Intermediate Hamiltonians for a Gaussian shell

In the continuum in three dimensions, H = −∇² + V(r) (ħ = 1, mass ½), with V(r) = −40e^(−(r − 5)²). Bound the lowest level E with ℓ = 0 and with ℓ = 1, by splitting off a solvable Coulomb Hamiltonian H₀ and projecting the rest on N functions. Errors, in brackets, are relative to the binding energy.

Bounds are rounded outwards (lower ones down, upper ones up), and the Sturmians' κ and Z in the safe direction. Errors come from the printed numbers.

Write H = H₀ + W with W > 0. By Cauchy–Schwarz, W ≥ Σ|i⟩(B⁻¹)ᵢⱼ⟨j| for any N functions, where Bᵢⱼ = ⟨i|1/W|j⟩. Bazley takes H₀'s lowest eigenstates, so the levels are bounded below by those of an N×N matrix, but capped at the first level of H₀ that is left out. Ritz's upper bound uses ⟨i|W|j⟩ in place of B⁻¹. Integrals and eigenvalues are enclosed in interval arithmetic, and errors are measured from the middle of a validated node count's interval. The tables give that matrix's lowest eigenvalue, the cap, and the resulting bounds.

For ℓ = 0, −34.06 < E < −34.05, and the next level is between −22.98 and −22.97. The base potential −213/r leaves W = 213/r − 40e^(−(r − 5)²). H₀'s levels begin −45369/4, −45369/16 and −5041/4, and its first two reduced radial functions are r e^(−213r/2) and (1 − 213r/4)r e^(−213r/4). In the first, ⟨1/W⟩ ≈ 0.0000661244, whose inverse 15123.0 replaces ⟨W⟩ ≈ 22684.5. For N = 2, with normalized functions, B ≈ [[0.0000661244, −0.0000246292], [−0.0000246292, 0.000264498]] and B⁻¹ ≈ [[15666.4, 1458.80], [1458.80, 3916.59]].
N | matrix's lowest | cap | lower | Ritz | lower, next level
1 | 3780.8 | −45369/16 | −2836 (8230%) | 11343 (33400%) | −2836 (12200%)
2 | 521.4 | −5041/4 | −1261 (3600%) | 711 (2190%) | −1261 (5390%)
3 | 142.3 | −45369/64 | −709 (1980%) | 175 (614%) | −709 (2990%)
4 | 54.30 | −453.69 | −454 (1230%) | 62.6 (284%) | −454 (1880%)
6 | 13.18 | −45369/196 | −232 (581%) | 14.5 (143%) | −232 (910%)
The cap sets the lower bound on E at N = 1, 2, 3, 4 and 6.

Bound Coulomb states are not complete, but the Sturmians Sₙ, which are r e^(−κr) times Laguerre polynomials orthonormal in the weight 1/r, are. With a base −Z/r, they make H₀ + κ² diagonal, with entries 2κ(n + 1) − Z for n = 0, 1, …. Projecting W on Sₙ/r then proves E ≥ −κ² if that diagonal plus B⁻¹ is positive, and no omitted entry is negative. Any Z ≥ 202 keeps W positive, and Z is taken about as large as the omitted entries allow. The Ritz column uses its own κ, at which −κ² is its result. For N = 1, κ = 53.3 and Z = 213 give the entries −106.4 and 0.2, and B⁻¹ ≈ 213.000 lifts the first to 110. For N = 2, κ = 35.5 and Z = 213 give the entries −142, −71 and 0. Then B ≈ [[0.004694836, −5.7×10⁻¹⁶], [−5.7×10⁻¹⁶, 0.004694836]], and the sum [[71.0000, 3×10⁻¹¹], [3×10⁻¹¹, 142.000]] has determinant 10000.
N | κ | Z | lower | Sturmian Ritz | time
1 | 53.3 | 213 | −2841 (8240%) | none found | 30 ms
2 | 35.5 | 213 | −1261 (3600%) | none found | 80 ms
3 | 26.7 | 213 | −713 (1990%) | none found | 0.1 s
4 | 21.3 | 213 | −454 (1230%) | −3.8 (89%) | 0.3 s
6 | 15.22 | 213 | −232 (581%) | −7.1 (79%) | 0.9 s
From below, these Sturmians don't beat the best result with six bound states.

For ℓ = 1, −33.98 < E < −33.97, and the next level is between −22.89 and −22.88. With the base −213/r, H₀'s levels begin −45369/16, −5041/4 and −45369/64, and its first two reduced radial functions are r²e^(−213r/4) and (1 − 71r/4)r²e^(−71r/2). In the first, ⟨1/W⟩ ≈ 0.000220415, whose inverse 4536.90 replaces ⟨W⟩ ≈ 5671.12. For N = 2, with normalized functions, B ≈ [[0.000220415, −0.0000780036], [−0.0000780036, 0.000551037]] and B⁻¹ ≈ [[4776.17, 676.104], [676.104, 1910.47]].
N | matrix's lowest | cap | lower | Ritz | lower, next level
1 | 1701.3 | −5041/4 | −1261 (3610%) | 2836 (8450%) | −1261 (5410%)
2 | 360.9 | −45369/64 | −709 (1990%) | 447 (1420%) | −709 (3000%)
3 | 125.8 | −453.69 | −454 (1240%) | 146 (530%) | −454 (1880%)
4 | 55.74 | −5041/16 | −316 (830%) | 62.4 (284%) | −316 (1280%)
6 | 16.20 | −45369/256 | −178 (424%) | 17.6 (152%) | −178 (678%)
The cap sets the lower bound on E at N = 1, 2, 3, 4 and 6.

With Sturmians, the entries are 2κ(n + 2) − Z. For N = 1, κ = 35.5 and Z = 213 give the entries −71 and 0, and B⁻¹ ≈ 213.000 lifts the first to 140. For N = 2, κ = 26.7 and Z = 213 give the entries −106.2, −52.8 and 0.6. Then B ≈ [[0.00469484, −2.7×10⁻¹⁵], [−2.7×10⁻¹⁵, 0.00469484]], and the sum [[106.800, 1.2×10⁻¹⁰], [1.2×10⁻¹⁰, 160.200]] has determinant 17000.
N | κ | Z | lower | Sturmian Ritz | time
1 | 35.5 | 213 | −1261 (3610%) | none found | 60 ms
2 | 26.7 | 213 | −713 (2000%) | none found | 0.2 s
3 | 21.3 | 213 | −454 (1240%) | −3.6 (89%) | 0.5 s
4 | 17.8 | 213 | −317 (833%) | −5.1 (85%) | 0.7 s
6 | 13.32 | 213 | −178 (424%) | −9.0 (74%) | 1.1 s
From below, these Sturmians don't beat the best result with six bound states.